Ground state of a quantum tree with four Dirichlet ends

The wires are AC, BE, CD, EG, GI, KL, AO of length 1; AB, CF, GJ, HK, BO of length 2; EH, HO, KO of length 3. On each, the Hamiltonian is −d²/dx². At an end marked O, ψ = 0. At the vertices A to L, ψ is continuous and its outgoing slopes add up to zero. Bound the lowest level λ₁.

Bounds are rounded outwards (lower ones down, upper ones up), and the tabulated energies are rounded up. Gaps come from the printed bounds.

The total length is 26, and cutting AC, CD, CF, EG, GI, GJ or KL would isolate a part from O, so rearrangement onto an interval with one free end gives λ₁ ≥ π²/2704 ≥ 0.00365.

The torsion function w solves −w″ = 1. Its vertex values, named after the vertices, obey Σ(own − neighbour's)/ℓ = Σℓ/2, summed over a vertex's wires, of lengths ℓ:

5A − B − 2C = 4
−A + 4B − 2E = 5
−2A + 5C − 2D − F = 4
−2C + 2D = 1
−6B + 14E − 6G − 2H = 15
−C + F = 2
−2E + 5G − 2I − J = 4
−2E + 7H − 3K = 24
−2G + 2I = 1
−G + J = 2
−3H + 11K − 6L = 18
−2K + 2L = 1

So (A, B, C, D, E, F, G, H, I, J, K, L) = (4192, 6350, 6173, 6456, 9189, 7305, 11170, 7518, 11453, 12302, 6888, 7171)/566.

wire | ℓ | w, with x from the first end | maximum | ∫w | ∫w²
AB | 2 | 2096/283 + 1645x/566 − x²/2 | 11.22 at B | 19.29 | 188.56
AC | 1 | 2096/283 + 4x − x²/2 | 10.91 at C | 9.24 | 86.39
BE | 1 | 3175/283 + 1561x/283 − x²/2 | 16.23 at E | 13.81 | 192.82
CD | 1 | 6173/566 + x − x²/2 | 11.41 at D | 11.24 | 126.35
CF | 2 | 6173/566 + 2x − x²/2 | 12.91 at F | 24.48 | 300.33
EG | 1 | 9189/566 + 4x − x²/2 | 19.73 at G | 18.07 | 327.49
EH | 3 | 9189/566 + 146x/283 − x²/2 | 16.37 at x = 146/283 | 46.53 | 724.09
GI | 1 | 5585/283 + x − x²/2 | 20.23 at I | 20.07 | 402.76
GJ | 2 | 5585/283 + 2x − x²/2 | 21.735 at J | 42.14 | 888.46
HK | 2 | 3759/283 + 251x/566 − x²/2 | 13.38 at x = 251/566 | 26.12 | 341.35
KL | 1 | 3444/283 + x − x²/2 | 12.67 at L | 12.50 | 156.35
AO | 1 | 2096/283 − 3909x/566 − x²/2 | 7.406 at A | 3.79 | 18.91
BO | 2 | 3175/283 − 2609x/566 − x²/2 | 11.22 at B | 11.89 | 91.66
HO | 3 | 3759/283 − 1657x/566 − x²/2 | 13.28 at H | 22.17 | 208.34
KO | 3 | 3444/283 − 1447x/566 − x²/2 | 12.17 at K | 20.50 | 177.51

For a positive function, the least value of −w″/w is a lower bound (Barta), so λ₁ ≥ 1/max w ≥ 0.04600. As a trial state, w gives λ₁ ≤ ∫w/∫w² ≈ 301.8/4231, at most 0.07134.

A bound on λ₂ comes from the trace of the Green function. Between vertices it is the inverse R of the conductance matrix, and 283R has the lower triangle

A: 220
B: 94 282
C: 220 94 503
D: 220 94 503 786
E: 78 234 78 78 429
F: 220 94 503 503 78 1069
G: 78 234 78 78 429 78 712
H: 30 90 30 30 165 30 165 390
I: 78 234 78 78 429 78 712 165 995
J: 78 234 78 78 429 78 712 165 712 1278
K: 18 54 18 18 99 18 99 234 99 99 480
L: 18 54 18 18 99 18 99 234 99 99 480 763

Setting ψ = 0 at all vertices lowers no level, and reduces Σ1/λₙ by T = Σℓ(Rᵤᵤ + Rᵤᵥ + Rᵥᵥ)/3 = (1192 + 943 + 945 + 1792 + 4150 + 1570 + 2952 + 2419 + 5404 + 2208 + 1723 + 220 + 564 + 1170 + 1440)/849 = 9564/283. It leaves the lowest levels π²/9 and π²/9. So 1/λ₁ ≤ T + 9/π², or λ₁ ≥ 0.02881, and 1/λ₂ ≤ T + 18/π² − 1/0.07134, or λ₂ ≥ 0.0462. That fails to clear 0.07134.

Grounding one more vertex (ψ = 0 there) gives a lowest level of at most λ₂. The new torsion function peaks at 19.11 for A, 584/47 for B, 20.04 for C, 20.60 for D, 219/22 for E, 20.79 for F, 10.74 for G, 419/26 for H, 11.32 for I, 11.58 for J, 769/40 for K and 20.09 for L. With E grounded it has A = 49/11, B = 26/11, C = 175/22, D = 93/11, F = 219/22, G = 7/2, H = 183/26, I = 4, J = 11/2, K = 219/26, L = 116/13 and peaks at F, so Barta gives λ₂ ≥ 0.100.

With more digits, the energy of w is 301.834/4231.37 ≈ 0.071332, and its variance is 26/4231.37 − 0.071332² ≈ 0.0010563. Temple's bound is 0.071332 − 0.0010563/(0.1 − 0.071332), so λ₁ ≥ 0.03448, no better than Barta's 0.04600. Each further step solves −v″ = w and replaces w by v. The table gives its energy and variance, and Temple's bound both with λ₂ ≥ 0.1 and with λ₂ ≥ 0.135, which an exact count of levels proves.

step | upper | variance | lower, with 0.1 | with 0.135 | smaller gap/upper | time so far
1 | 0.07134 | 0.0010563 | 0.03448 | 0.05474 | 23% | <1 ms
2 | 0.068054 | 6.09×10⁻⁵ | 0.06614 | 0.06714 | 1.3% | 2 ms
3 | 0.067502 | 1.14×10⁻⁵ | 0.06715 | 0.06733 | 0.25% | 5 ms
4 | 0.0673942 | 2.24×10⁻⁶ | 0.067325 | 0.067361 | 0.049% | 8 ms